From DQ towards DQG, one inequality at a time: AlO₂⁻, (8e, 6o)

The model geometry is linear, with these bond lengths in Å: each Al–O 1.63. H is the Coulomb Hamiltonian of 8 electrons in the 6 natural orbitals of a ¹Ag CASSCF/cc-pVDZ solution, with 11 inner orbitals (5 ag, 4 b₁u, 1 b₂u, 1 b₃u) kept full. This finite model is defined by its integrals in double precision, and its lower bounds say nothing about the continuum.

Orbitals (D2h labels; main atomic weights):
1 (b₂u), 2 (b₃u): π(Al–O); O 2p 74%, Al 3p 26%
3 (b₂g), 4 (b₃g): nonbonding π; O 2p 98%
5 (b₂u), 6 (b₃u): π*(Al–O); Al 3p 68%, O 2p 25%

The determinant Φ with occupations |222200⟩ lies at −391.6511 hartree. E is H's lowest singlet eigenvalue, in millihartree (mEh) from there, and −E will be called the correlation energy. Starting from the DQ lower bound, how much does each short violated inequality of type G buy?

Energy bounds are rounded outwards (lower ones down, upper ones up). The gaps and percentages that follow come from the printed numbers.

⟨H⟩ is linear in the one- and two-electron density matrices (the moments), so its minimum under conditions that every state obeys is a lower bound, here certified in interval arithmetic. The minimizing moments are called the optimum. With annihilators a, occupations n = a†a and their total N, ⟨B†B⟩ ≥ 0 for any linear combination B of monomials aa (D), a†a† (Q) or a†a (G). The moments are spin-invariant, and obey the sum rules ⟨X(N − 8)⟩ = ⟨XS_z⟩ = 0 for X = 1 or a†a.

Full CI (33 ¹Ag functions) gives a state Ψ with the leading weights |222200⟩ 0.958, |221111⟩ 0.014, |112211⟩ 0.0066, |222020⟩ 0.0057, |220202⟩ 0.0057, |022220⟩ 0.0032 and occupations 1.985, 1.985, 1.971, 1.971, 0.044, 0.044. Ψ proves E ≤ −53.787 and is numerically exact, so a lower bound's gap to that is its own slack. DQ gives E ≥ −153.1, a gap of 185% of the correlation energy, and DQG gives E ≥ −55.439 (3.1%, in 0.06 s). Each step below finds a few monomials that expose a violation in the last optimum, imposes the condition on all their combinations (a small block of its matrix), and minimizes again. Progress is given as a share of the way from DQ to DQG. Moments are uncertified, and those of the DQ optimum include the occupations 1.976, 1.976, 1.854, 1.854, 0.170, 0.170.

Step 1. The optimum violates G on orbitals 3, 4 [nonbonding π] and 5, 6 [π*(Al–O)]. Take B₁ = a†₅↑a₄↑, B₂ = a†₃↑a₆↑ and B₃ = a†₃↓a₆↓.
rounded mean of | Ψ | DQ
B₁†B₁ = n₄↑(1−n₅↑) = n₄↑ − n₄↑n₅↑ | 0.978 | 0.915
B₂†B₂ = (1−n₃↑)n₆↑ = n₆↑ − n₃↑n₆↑ | 0.014 | 0.073
B₃†B₃ = (1−n₃↓)n₆↓ = n₆↓ − n₃↓n₆↓ | 0.014 | 0.073
B₁†B₂ = a†₄↑a₅↑a†₃↑a₆↑ = −a†₃↑a†₄↑a₆↑a₅↑ | −0.055 | −0.257
B₁†B₃ = a†₄↑a₅↑a†₃↓a₆↓ = −a†₃↓a†₄↑a₆↓a₅↑ | −0.062 | −0.257
B₂†B₃ = a†₆↑a₃↑a†₃↓a₆↓ = −a†₃↓a†₆↑a₆↓a₃↑ | 0.008 | 0.000
For B = B₁ + 2B₂ + 2B₃, the last column gives ⟨B†B⟩ = 0.915 + 4×0.073 + 4×0.073 − 4×0.257 − 4×0.257 + 8×0.000 = −0.557, against 0.686 in Ψ. Then E ≥ −140.3, up by 12.8, and 13% of the way.

Step 2. The optimum violates G on orbitals 3, 4 [nonbonding π] and 5, 6 [π*(Al–O)]. Take B₁ = a†₆↓a₃↓, B₂ = a†₃↑a₆↑ and B₃ = a†₄↓a₅↓.
rounded mean of | Ψ | after step 1
B₁†B₁ = n₃↓(1−n₆↓) = n₃↓ − n₃↓n₆↓ | 0.978 | 0.912
B₂†B₂ = (1−n₃↑)n₆↑ = n₆↑ − n₃↑n₆↑ | 0.014 | 0.071
B₃†B₃ = (1−n₄↓)n₅↓ = n₅↓ − n₄↓n₅↓ | 0.014 | 0.061
B₁†B₂ = a†₃↓a₆↓a†₃↑a₆↑ = a†₃↑a†₃↓a₆↓a₆↑ | −0.074 | −0.290
B₁†B₃ = a†₃↓a₆↓a†₄↓a₅↓ = −a†₃↓a†₄↓a₆↓a₅↓ | −0.055 | −0.193
B₂†B₃ = a†₆↑a₃↑a†₄↓a₅↓ = −a†₄↓a†₆↑a₅↓a₃↑ | 0.009 | −0.009
For B = B₁ + 2B₂ + 2B₃, the last column gives ⟨B†B⟩ = 0.912 + 4×0.071 + 4×0.061 − 4×0.290 − 4×0.193 − 8×0.009 = −0.564, against 0.646 in Ψ. Then E ≥ −126.7, up by 13.6, and 27% of the way.

Step 3. The optimum violates G on orbitals 3, 4 [nonbonding π] and 5, 6 [π*(Al–O)]. Take B₁ = a†₅↓a₄↓, B₂ = a†₄↑a₅↑ and B₃ = a†₃↑a₆↑.
rounded mean of | Ψ | after step 2
B₁†B₁ = n₄↓(1−n₅↓) = n₄↓ − n₄↓n₅↓ | 0.978 | 0.930
B₂†B₂ = (1−n₄↑)n₅↑ = n₅↑ − n₄↑n₅↑ | 0.014 | 0.052
B₃†B₃ = (1−n₃↑)n₆↑ = n₆↑ − n₃↑n₆↑ | 0.014 | 0.052
B₁†B₂ = a†₄↓a₅↓a†₄↑a₅↑ = a†₄↑a†₄↓a₅↓a₅↑ | −0.074 | −0.216
B₁†B₃ = a†₄↓a₅↓a†₃↑a₆↑ = −a†₃↑a†₄↓a₆↑a₅↓ | −0.062 | −0.190
B₂†B₃ = a†₅↑a₄↑a†₃↑a₆↑ = −a†₃↑a†₅↑a₆↑a₄↑ | 0.010 | −0.017
For B = B₁ + 2B₂ + 2B₃, the last column gives ⟨B†B⟩ = 0.930 + 4×0.052 + 4×0.052 − 4×0.216 − 4×0.190 − 8×0.017 = −0.414, against 0.626 in Ψ. Then E ≥ −116.8, up by 9.9, and 37% of the way.

Step 4. The optimum violates G on orbitals 3, 4 [nonbonding π]. For B = a†₄↑a₃↓, B†B = n₃↓(1−n₄↑) = n₃↓ − n₃↓n₄↑ has the mean 0.010 in Ψ, but −0.013 in that optimum. Then E ≥ −116.8, with no visible gain.

Step 5. The optimum violates G on orbitals 3, 4 [nonbonding π]. Take B₁ = a†₃↑a₄↓ and B₂ = a†₄↑a₃↓.
rounded mean of | Ψ | after step 4
B₁†B₁ = (1−n₃↑)n₄↓ = n₄↓ − n₃↑n₄↓ | 0.010 | 0.010
B₂†B₂ = n₃↓(1−n₄↑) = n₃↓ − n₃↓n₄↑ | 0.010 | 0.000
B₁†B₂ = a†₄↓a₃↑a†₄↑a₃↓ = −a†₄↑a†₄↓a₃↓a₃↑ | −0.001 | 0.012
In the last column B₂ has a mean square of about zero, which by Cauchy–Schwarz leaves no room for such a cross term. For B = B₁ − B₂, ⟨B†B⟩ = 0.010 + 0.000 − 2×0.012 = −0.014, against 0.022 in Ψ. Then E ≥ −116.7, up by 0.1, and 37% of the way.

Step 6. The optimum violates G on orbitals 1 [π(Al–O)] and 5, 6 [π*(Al–O)]. Take B₁ = a†₁↑a₆↓ and B₂ = a†₆↑a₅↓.
rounded mean of | Ψ | after step 5
B₁†B₁ = (1−n₁↑)n₆↓ = n₆↓ − n₁↑n₆↓ | 0.003 | 0.014
B₂†B₂ = n₅↓(1−n₆↑) = n₅↓ − n₅↓n₆↑ | 0.014 | −0.001
B₁†B₂ = a†₆↓a₁↑a†₆↑a₅↓ = −a†₆↑a†₆↓a₅↓a₁↑ | 0.000 | −0.016
The last column's −0.001 for B₂ is already impossible, and the cross term makes it worse. For B = B₁ + B₂, ⟨B†B⟩ = 0.014 − 0.001 − 2×0.016 = −0.019, against 0.017 in Ψ. Then E ≥ −116.7, with no visible gain.

Step 7. The optimum violates G on orbitals 5, 6 [π*(Al–O)]. Take B₁ = a†₅↑a₆↑ and B₂ = a†₆↓a₅↓.
rounded mean of | Ψ | after step 6
B₁†B₁ = (1−n₅↑)n₆↑ = n₆↑ − n₅↑n₆↑ | 0.016 | 0.017
B₂†B₂ = n₅↓(1−n₆↓) = n₅↓ − n₅↓n₆↓ | 0.016 | 0.007
B₁†B₂ = a†₆↑a₅↑a†₆↓a₅↓ = a†₆↑a†₆↓a₅↓a₅↑ | 0.001 | −0.020
In the last column the cross term's size exceeds the Cauchy–Schwarz limit √(0.017×0.007) = 0.011. For B = B₁ + B₂, ⟨B†B⟩ = 0.017 + 0.007 − 2×0.020 = −0.016, against 0.034 in Ψ. Then E ≥ −116.6, up by 0.1, and 37% of the way.

Step 8. The optimum violates G on orbitals 1 [π(Al–O)] and 5 [π*(Al–O)]. Take B₁ = a†₅↑a₁↓, B₂ = a†₁↑a₅↓ and B₃ = a†₅↑a₅↓.
rounded mean of | Ψ | after step 7
B₁†B₁ = n₁↓(1−n₅↑) = n₁↓ − n₁↓n₅↑ | 0.975 | 0.937
B₂†B₂ = (1−n₁↑)n₅↓ = n₅↓ − n₁↑n₅↓ | 0.004 | 0.015
B₃†B₃ = (1−n₅↑)n₅↓ = n₅↓ − n₅↑n₅↓ | 0.011 | 0.003
B₁†B₂ = a†₁↓a₅↑a†₁↑a₅↓ = −a†₁↑a†₁↓a₅↓a₅↑ | 0.056 | 0.118
B₁†B₃ = (1 − n₅↑)a†₁↓a₅↓ | −0.002 | −0.042
B₂†B₃ = −n₅↓a†₅↑a₁↑ | −0.002 | 0.005
For B = B₁ − 4B₂ + 4B₃, the last column gives ⟨B†B⟩ = 0.937 + 16×0.015 + 16×0.003 − 8×0.118 − 8×0.042 − 32×0.005 = −0.215, against 0.815 in Ψ. Then E ≥ −116.5, up by 0.1, and 37% of the way.

Step 9. The optimum violates G on orbitals 2 [π(Al–O)] and 5, 6 [π*(Al–O)]. Take B₁ = a†₂↑a₅↓ and B₂ = a†₅↑a₆↓.
rounded mean of | Ψ | after step 8
B₁†B₁ = (1−n₂↑)n₅↓ = n₅↓ − n₂↑n₅↓ | 0.003 | 0.015
B₂†B₂ = (1−n₅↑)n₆↓ = n₆↓ − n₅↑n₆↓ | 0.014 | 0.009
B₁†B₂ = a†₅↓a₂↑a†₅↑a₆↓ = −a†₅↑a†₅↓a₆↓a₂↑ | 0.000 | −0.019
In the last column the cross term's size exceeds the Cauchy–Schwarz limit √(0.015×0.009) = 0.012. For B = B₁ + B₂, ⟨B†B⟩ = 0.015 + 0.009 − 2×0.019 = −0.014, against 0.017 in Ψ. Then E ≥ −116.4, up by 0.1, and 38% of the way.

Step 10. The optimum violates G on orbitals 5, 6 [π*(Al–O)]. Take B₁ = a†₅↑a₆↓ and B₂ = a†₆↑a₅↓.
rounded mean of | Ψ | after step 9
B₁†B₁ = (1−n₅↑)n₆↓ = n₆↓ − n₅↑n₆↓ | 0.014 | 0.009
B₂†B₂ = n₅↓(1−n₆↑) = n₅↓ − n₅↓n₆↑ | 0.014 | 0.001
B₁†B₂ = a†₆↓a₅↑a†₆↑a₅↓ = −a†₆↑a†₆↓a₅↓a₅↑ | −0.001 | 0.011
In the last column the cross term's size exceeds the Cauchy–Schwarz limit √(0.009×0.001) = 0.003. For B = B₁ − B₂, ⟨B†B⟩ = 0.009 + 0.001 − 2×0.011 = −0.012, against 0.030 in Ψ. Then E ≥ −116.4, with no visible gain.

Some later steps, taken in the same way:
step | type | the block's lowest eigenvalue | E ≥ | of the way | gap over −E
15 | G | −0.0033 | −115.8 | 38% | 115%
20 | G | −0.00090 | −115.7 | 38% | 115%
30 | G | −0.00038 | −115.6 | 38% | 115%
33 | G | −0.000004 | −115.6 | 38% | 115%

At step 10, withdrawing the block of step 1, 2, 3, 4, 5, 6, 7, 8, 9 or 10 would cost 1.5, 13.1, 10.2, under 0.1, under 0.1, under 0.1, under 0.1, 0.2, under 0.1 or under 0.1 mEh. After step 33 the search finds nothing more to add. After step 33, the whole matrix still has an eigenvalue of −0.13 in G.